Closed-form bounds for a C₂₃H₁₇ radical with four hexagons in the Hubbard model

The molecule is C₂₃H₁₇, with the SMILES [CH2]c1c2ccccc2cc2c(C=Cc3ccccc3)cccc12. Its 23 carbons, numbered in that order, have one π orbital each, and the 26 bonds are 1–2–…–19, 20–21–22–23, 2–23, 3–8, 10–23, 11–20 and 14–19. The Hamiltonian is H = −t Σ hᵢⱼ + U Σ nᵢ↑nᵢ↓, where hᵢⱼ = Σσ (c†ᵢσ cⱼσ + h.c.) hops along a bond. Here t = 1 and U = 3, so energies are in units of t.

We bracket E₀, the lowest energy of this finite lattice model with 23 π electrons, from the bond graph and its spectrum. Working figures are rounded, while bounds come from interval arithmetic.

Bounds are rounded outwards (lower ones down, upper ones up), and working figures to the nearest. Gaps and percentages come from the printed bounds, and a percentage after “at least” is rounded down.

The graph is bipartite, with the 12 atoms 1, 3, 5, 7, 9, 11, 13, 15, 17, 19, 21 and 23 on one sublattice and 11 on the other, so by Lieb's theorem the ground state has spin 1/2. Its adjacency matrix A has one zero eigenvalue, and the others are ±x, where y = x² solves y¹¹ − 26y¹⁰ + 289y⁹ − … − 252 = 0. So x = 2.4887, 2.1714, 2.0424, 1.6851, 1.4142 (twice), 1.1114, 1 (twice), 0.7741 and 0.4960. Dropping the repulsion gives E₀ ≥ −2Σx ≥ −31.196.

Langer and Mattis's bound splits H − 17.25 by spin, into two copies of Tσ + 0.75Σsᵢ(nᵢσ − ½), where Tσ is one spin's hopping and sᵢ = 2nᵢ,−σ − 1 = ±1 is conserved. With s the diagonal matrix of those signs, each is at least −½tr√(A² + 0.5625 − 0.75(As + sA)). Changing sign on one sublattice reverses only the last term, so by concavity it can be dropped:
E₀ ≥ 17.25 − tr√(A² + 0.5625) ≈ 17.25 − 2(2.5993 + 2.2973 + 2.1758 + 1.8445 + 2×1.6008 + 1.3408 + 2×1.2500 + 1.0778 + 0.8992) − 0.75 = −19.3726, and the certified bound is E₀ ≥ −19.373.

Counting closed walks avoids the eigenvalues. From tr A² = 52, Jensen's inequality gives E₀ ≥ 17.25 − 23√(52/23 + 0.5625) ≥ −21.397. The graph has 26 bonds, 36 two-bond paths, 50 three-bond paths, seven three-armed stars and four 6-cycles, so tr A⁴ = 2×26 + 4×36 = 196 and tr A⁶ = 2×26 + 12×36 + 6×50 + 12×7 + 12×4 = 916. The Gauss rule with these moments of y = x² has nodes at the roots of 451y² − 2719y + 2304, 1.0199 and 5.0089, with weights 15.8448 and 7.1552. It can only overestimate √(y + 0.5625), whose fourth derivative is negative, so E₀ ≥ −19.571, which recovers 90% of the 2.024 that Jensen lost.

For upper bounds, let the two spins fill the negative levels of −A with opposite staggered potentials ±Δ. At Δ = 0.9, with ω = √(x² + Δ²), each eigenvalue ±x contributes −x²/ω to the hopping energy and Δ/ω to the total staggered moment.

x | eigenvalues | ω | x²/ω | Δ/ω
2.4887 | 2 | 2.6464 | 2.3404 | 0.3401
2.1714 | 2 | 2.3505 | 2.0059 | 0.3829
2.0424 | 2 | 2.2319 | 1.8690 | 0.4032
1.6851 | 2 | 1.9104 | 1.4864 | 0.4711
1.4142 | 4 | 1.6763 | 1.1931 | 0.5369
1.1114 | 2 | 1.4301 | 0.8637 | 0.6293
1.0000 | 4 | 1.3454 | 0.7433 | 0.6689
0.7741 | 2 | 1.1871 | 0.5048 | 0.7582
0.4960 | 2 | 1.0276 | 0.2394 | 0.8758
0.0000 | 1 | 0.9000 | 0.0000 | 1.0000

The hopping energy is −26.3648, and the moment per atom is m = 0.58889. Each atom's double occupancy is (1 − mᵢ²)/4, and uneven moments only lower the total, so this spin-density wave's repulsion is at most 17.25(1 − m²) ≈ 11.2678, and E₀ ≤ −15.097. A self-consistent unrestricted determinant reaches −15.169, with |n↑ − n↓| = 0.80 (1), 0.64 (13), 0.63 (9, 12), 0.60 (20, 22), 0.59 (4, 7, 15, 19), 0.57 (5, 6, 17, 21), 0.56 (16, 18), 0.51 (2), 0.50 (11), 0.49 (23), 0.48 (3, 10), 0.47 (14) and 0.46 (8) on the atoms in brackets.

A product of singlets puts the six-electron ground state on the hexagons {3, 4, 5, 6, 7, 8}, {10, 11, 20, 21, 22, 23} and {14, 15, 16, 17, 18, 19} (at most −4.4333 each) and the two-electron one on 1–2 and 12–13 (1.5 − √6.25 = −1.0000 each), and leaves one electron on atom 9. The other six bonds average to zero, so E₀ ≤ −15.299.

With the product of singlets, −19.373 ≤ E₀ ≤ −15.299, a gap of 27% of that state's binding energy from separate atoms. A matrix-product state of bond dimension 200 reaches −17.571, so at least 55% of that gap is on the upper side. Redoing the closed-form constructions at other U gives:

U | E₀ ≥ | ≤ spin-density wave | ≤ product of singlets | gap to the best of these
0.5 | −28.594 | −28.325 | −25.356 | 0.95%
1 | −26.281 | −25.462 | −22.926 | 3.2%
2 | −22.416 | −19.812 | −18.700 | 13%
4 | −16.950 | −11.959 | −12.662 | 34%
8 | −10.967 | −6.353 | −7.088 | 55%
16 | −6.164 | −3.230 | −3.673 | 68%